Lattice gas on the A15 lattice, with a hard core, V₃, V₄ and ε_B

The infinite A15 lattice has sites (0,0,0), (2,2,2) of type A and (0,2,−1), (2,−1,0), (2,1,0), (0,2,1), (−1,0,2), (1,0,2) of type B, repeated with periods (4,0,0), (0,4,0) and (0,0,4), with metric R² = x² + y² + z². Each site has an occupation n = 0 or 1, and H = Σ V nᵢnⱼ, counting each pair once, with couplings labelled by symmetry class. No two particles may form a pair of class 1 or 2. A particle also costs ε_B on type B.

class | R² | example | pairs per site
1 | 4 | (2,−1,0) to (2,1,0), B–B | 3/4
2 | 5 | (0,0,0) to (2,1,0), A–B | 3
3 | 6 | (2,1,0) to (0,2,1), B–B | 3
4 | 12 | (0,0,0) to (2,2,2), A–A | 1

Bound the least energy per site E₀ at each density θ from 0 to close packing, for (V₃, V₄, ε_B) = (6, −5, 0), (6, 1, 6) and (10, 2, 5).

With spatial averages θ = ⟨n⟩ and P = ⟨nᵢnⱼ⟩, the energy per site is E = 3V₃P₃ + V₄P₄ + (3/4)ε_B θ_B. An inequality that holds in every state of a small cluster can be averaged over all the cluster's symmetry images. That makes it a linear constraint on these moments in any configuration, periodic or not. Below, a, b, c, … are the values on a cluster's sites, in order, and brackets give the classes of their pairs. Coexisting domains of two structures attain the chord between their points (θ, E). Kanamori's method proves a chord to be E₀ by writing E minus the chord as a sum of nonnegative terms. Overall θ = (θ_A + 3θ_B)/4.

For (6, −5, 0), E = 18P₃ − 5P₄. A search of periodic cells suggests these structures, with moments (θ_A, θ_B, P₃, P₄):
I: the empty lattice; (0, 0, 0, 0); θ = 0, E = 0
II: particles on type A and vacancies on type B; (1, 0, 0, 1); θ = 1/4, E = −5
III: particles only where x + y + z ≡ 1 mod 4 (8-site cell, space group R32); (0, 1/2, 1/4, 0); θ = 3/8, E = 9/2

On the pair a (0,0,0), b (2,2,2) [types AA; in class 4], L₁ = ⟨a(1−b)⟩ = θ_A − P₄ ≥ 0.
Chord I–II is exact, as E + 20θ = 5L₁ + 15θ_B + 18P₃ ≥ 0.
On the triangle a (2,−1,0), b (2,1,0), c (1,0,2) [types BBB; ab excluded; ac, bc in class 3], the integer N = a+b−c has ⟨N⟩ = θ_B and ⟨N²⟩ = 3θ_B − 4P₃, so N(N−1) ≥ 0 gives L₂ = θ_B − 2P₃ ≥ 0.
On the tetrahedron a (2,−1,0), b (0,0,0), c (2,1,0), d (1,0,2) [types BABB; ab, ac, bc, bd excluded; ad, cd in 3], N = a+b+c+d has ⟨N⟩ = θ_A + 3θ_B and ⟨N²⟩ = θ_A + 3θ_B + 4P₃, so (N−1)(N−2) ≥ 0 gives L₃ = 1 − θ_A − 3θ_B + 2P₃ ≥ 0.
Chord II–III is exact, as E − (76θ − 24) = 5L₁ + 15L₂ + 24L₃ ≥ 0.
Also 3/8 − θ = (3/8)L₂ + (3/8)L₃ + (1/8)θ_A, so III is close-packed.

So at chemical potential μ the ground state has θ = 1/4 for −20 < μ < 76. A linear program at fixed θ also bounds E₀, starting from the range that the one-site moments leave each term alone (Fréchet's inequalities). The table gives its bound at the θ of II and III as larger clusters are admitted, and the worst gap there, relative to |E| = 5 of II.

θ | 1/4 | 3/8 | gap
each term alone (Fréchet) | −5 | −5 | 190%
plus L on ≤ 3 sites | −5 | −5 | 190%
plus L on ≤ 4 sites | −5 | 9/2 | 0

For (6, 1, 6), E = (9/2)θ_B + 18P₃ + P₄. The candidates are:
I: θ = 0, E = 0
IV: particles only where 2x + z ≡ 2 mod 4 (8-site cell, space group Pm-3); (1/2, 0, 0, 0); θ = 1/8, E = 0
II: θ = 1/4, E = 1
III: θ = 3/8, E = 27/4

Chord I–IV is exact, as E = (9/2)θ_B + 18P₃ + P₄ ≥ 0.
On a (2,−1,0), b (0,0,0), c (2,1,0), d (1,0,2), e (3,0,2), f (2,2,2) [types BABBBA; ab, ac, bc, bd, cf, de, df, ef excluded; ae, cd in 3; bf in 4], L₄ = ⟨(1−b)(1−c)(1−d)(1−e)(1−f) + e(1−a)(1−b)(1−c)⟩ = 1 − 2θ_A − 2θ_B + P₄ ≥ 0.
Chord IV–II is exact, as E − (8θ − 1) = L₄ + (1/2)θ_B + 18P₃ ≥ 0.
Chord II–III is exact, as E − (46θ − 21/2) = (1/2)L₁ + 9L₃ + (3/2)L₄ ≥ 0.
So θ = 1/8 for 0 < μ < 8 and θ = 1/4 for 8 < μ < 46. At θ = 3/8 the linear program's bound, with Fréchet's inequalities always kept, drops from 27/4 to 9/4 without L₃. No other single L matters there.

For (10, 2, 5), E = (15/4)θ_B + 30P₃ + 2P₄. The candidates are:
I: θ = 0, E = 0
IV: θ = 1/8, E = 0
V: particles only where 4x + y − z ≡ 0, 5, 11 mod 16 (32-site cell, space group Pnnm); (1/4, 1/6, 0, 0); θ = 3/16, E = 5/8
II: θ = 1/4, E = 2
III: θ = 3/8, E = 75/8

Chord I–IV is exact, as E = (15/4)θ_B + 30P₃ + 2P₄ ≥ 0.
On a (0,0,0), b (2,1,0), c (0,2,1), d (1,0,2), e (2,2,2) [types ABBBA; ab, ac, ad, be, ce, de excluded; bc, bd, cd in 3; ae in 4], N = a+b+c+d+e has ⟨N⟩ = 2θ_A + 3θ_B and ⟨N²⟩ = 2θ_A + 3θ_B + 6P₃ + 2P₄, so (N−1)(N−2) ≥ 0 gives L₅ = 1 − 2θ_A − 3θ_B + 3P₃ + P₄ ≥ 0.
Chord IV–V is exact, as E − (10θ − 5/4) = (5/4)L₅ + (105/4)P₃ + (3/4)P₄ ≥ 0.
On a (−1,0,−2), b (1,0,−2), c (0,2,−1), d (−2,−1,0), e (2,−1,0), f (0,0,0), g (−2,1,0), k (2,1,0), l (0,2,1), m (−1,0,2), o (1,0,2) [types BBBBBABBBBB], add these lines, whose means follow the arrows:
  −3f → −3θ_A
  −(a + b + m + o) − 2(c + g + k + l) → −12θ_B
  2(ad + be + cg + ck + dm + eo + gl + kl) + ac + ag + bc + bk + gm + ko + lm + lo → 24P₃
  cd + ce + dl + el − (ae + bd + do + em) → 0, in a further class 6, with R² = 14
  am + bo + gk − 3de → 0, in a further class 7, with R² = 16
Over 244 allowed states the least sum is −3, so L₆ = 1 − θ_A − 4θ_B + 8P₃ ≥ 0.
Chord V–II is not proved: E − (22θ − 73/20) = (37/20)L₅ + (9/5)L₆ + (201/20)P₃ + (3/20)P₄ ≥ 0 falls 3/20 short, at moments (1/5, 1/5, 0, 0) for which no structure was found.
On (0,0,0), (2,1,0), (2,−2,2) [types ABA; ab excluded; ac in 4; bc in a further class 5, with R² = 13], (a+b−c)(a+b−c−1) ≥ 0 gives θ_A − P₄ − P₅ ≥ 0. On a (2,−1,0), b (0,0,0), c (2,1,0), d (1,0,2), e (3,0,2) [types BABBB; ab, ac, bc, bd, de excluded; ad, ae, cd, ce in 3; be in 5], N = a+b+c+d+e has ⟨N⟩ = θ_A + 4θ_B and ⟨N²⟩ = θ_A + 4θ_B + 8P₃ + 2P₅, so (N−1)(N−2) ≥ 0 gives 1 − θ_A − 4θ_B + 4P₃ + P₅ ≥ 0. Adding these two cancels P₅ and leaves L₇ = 1 − 4θ_B + 4P₃ − P₄ ≥ 0.
Chord II–III is not proved: E − (59θ − 425/32) = (21/4)L₄ + (17/8)L₅ + (189/32)L₇ + (17/32)P₄ ≥ 0 falls 17/32 short, at moments (1/8, 3/8, 1/8, 0) for which no structure was found.
So θ = 1/8 for 0 < μ < 10. This leaves out the structures next to an unproved chord.

The searches whose results were kept took 0.4 s, with candidate clusters and inequalities already listed.